Free energy of a mixed-spin Heisenberg cluster of four sites

Quantum spins a, b, c of size 2 and d of size 5/2 have H = ΣJ S·S′ = a·d + b·d + c·d − b·c. With ħ and Boltzmann's constant 1, bound F = −T ln Z at T = 3.

Bounds are rounded outwards (lower ones down, upper ones up), and the gaps between them come from the printed numbers.

There are 5³ × 6 = 750 states. With X = S(S + 1) = 6 and 35/4, the means mₙ of Hⁿ over them are m₁ = 0, m₂ = ΣJ²XX′/3 = (3×6×(35/4) + 6²)/3 = 129/2 and, with one triangle, bcd, m₃ = (2/3)ΣΠ(JX) − ΣJ³XX′/6 = (2/3)(−315) − (243/2)/6 = −921/4. Exact integer traces give the next ones as 430703/40, −1596269/16, 437500951/160, −12623982833/320.

Adding angular momenta, d·(a + b + c) ≥ −35/2 and −b·c ≥ −4, so H ≥ −43/2. Likewise d·(a + b + c) ≤ 15 and −b·c ≤ 6, so H ≤ 21.

Z/750 is the mean over the spectrum of φ(x) = exp(−(1/3)x), whose derivatives alternate in sign. A Gauss, Radau or Lobatto rule replaces the spectrum by a few weighted nodes with the same first K moments. It fixes none, one or both of those two ends as nodes, and the others are the roots of an orthogonal polynomial. By Hermite's remainder it overestimates Z if it has a node at −43/2, and otherwise underestimates it.
K = 2: Radau gives (6/49) φ(−43/2) + (43/49) φ(3) ≈ 158.635 + 0.323, so F ≥ −35.067.
   Radau gives (294/337) φ(−43/14) + (43/337) φ(21) ≈ 2.429 + 0.0001, so F ≤ −22.522.
K = 3: Lobatto gives 0.08043 φ(−43/2) + 0.8581 φ(22/43) + 0.06144 φ(21) ≈ 104.2 + 0.7 + 6×10⁻⁵, so F ≥ −33.820.
   Gauss, from the roots of 86x² + 307x − 5547, gives 0.39152 φ(−10.012) + 0.6085 φ(6.442) ≈ 11.02 + 0.07, so F ≤ −27.078.
K = 4: Radau, from the roots of 414090x² − 1009511x − 19245657, gives 0.038495 φ(−43/2) + 0.5056 φ(−5.707) + 0.4559 φ(8.144) ≈ 49.87 + 3.39 + 0.03, so F ≥ −31.788.
   Radau, from the roots of 194130x² + 1502953x − 10033669, gives 0.286710 φ(−12.0362) + 0.6901 φ(4.294) + 0.02322 φ(21) ≈ 15.844 + 0.165 + 2×10⁻⁵, so F ≤ −28.179.
K = 5: Lobatto, from the roots of x² + 1.036x − 48.25, gives 0.03031 φ(−43/2) + 0.4130 φ(−7.484) + 0.5461 φ(6.448) + 0.01055 φ(21) ≈ 39.27 + 5.00 + 0.06 + 1×10⁻⁵, so F ≥ −31.236.
   Gauss, from the roots of x³ + 8.0337x² − 138.26x − 287.92, gives 0.13281 φ(−15.680) + 0.5410 φ(−1.920) + 0.3262 φ(9.566) ≈ 24.73 + 1.03 + 0.01, so F ≤ −29.607.
K = 6: Radau, from the roots of x³ + 0.03340099x² − 118.7569x + 83.90650, gives 0.01979055 φ(−43/2) + 0.2224243 φ(−11.25123) + 0.5138 φ(0.7097) + 0.24394 φ(10.51) ≈ 25.6390 + 9.4616 + 0.4056 + 0.0073, so F ≥ −30.570.
   Radau, from the roots of x³ + 12.17757x² − 106.1788x − 502.1007, gives 0.101458 φ(−16.7302) + 0.4834 φ(−3.656) + 0.4107 φ(8.209) + 0.004463 φ(21) ≈ 26.806 + 1.635 + 0.027 + 4×10⁻⁶, so F ≤ −29.906.

Twenty traces took 0.2 s. Gaps are relative to −T ln 750 − F, which is 10.5 at the last row's midpoint, and some odd K are skipped.
K | F ≥ | F ≤ | gap
6 | −30.570 | −29.906 | 6.3%
7 | −30.461 | −30.236 | 2.1%
8 | −30.363 | −30.287 | 0.72%
9 | −30.351 | −30.331 | 0.19%
10 | −30.3424 | −30.3369 | 0.052%
12 | −30.34106 | −30.34080 | 0.0025%
14 | −30.3410028 | −30.3409938 | 8.6×10⁻⁵%
For the lower bound at K = 6, the bond-by-bond floor −25 gives −31.010.

The susceptibility has χT = tr M²e^(−H/T)/Z, with M = ΣSᶻ. The same rules bound that trace, on the spectrum weighted by M², and it is divided by the opposite bound on Z. The mean of M² over all states is ΣX/3 = 107/12, that of M²H is (2/9)ΣJXX′ = 27, and higher powers of H give 14407/24, 142271/80, 41217761/480, −37162213/320. With K = 12:
T | F ≥ | F ≤ | χT ≥ | χT ≤
12 | −82.335 | −82.334 | 6.887 | 6.888
6 | −45.581 | −45.580 | 5.650 | 5.651
3 | −30.342 | −30.340 | 5.003 | 5.005
3/2 | −24.98 | −24.95 | 4.96 | 5.12
3/4 | −23.11 | −22.95 | 4.16 | 6.32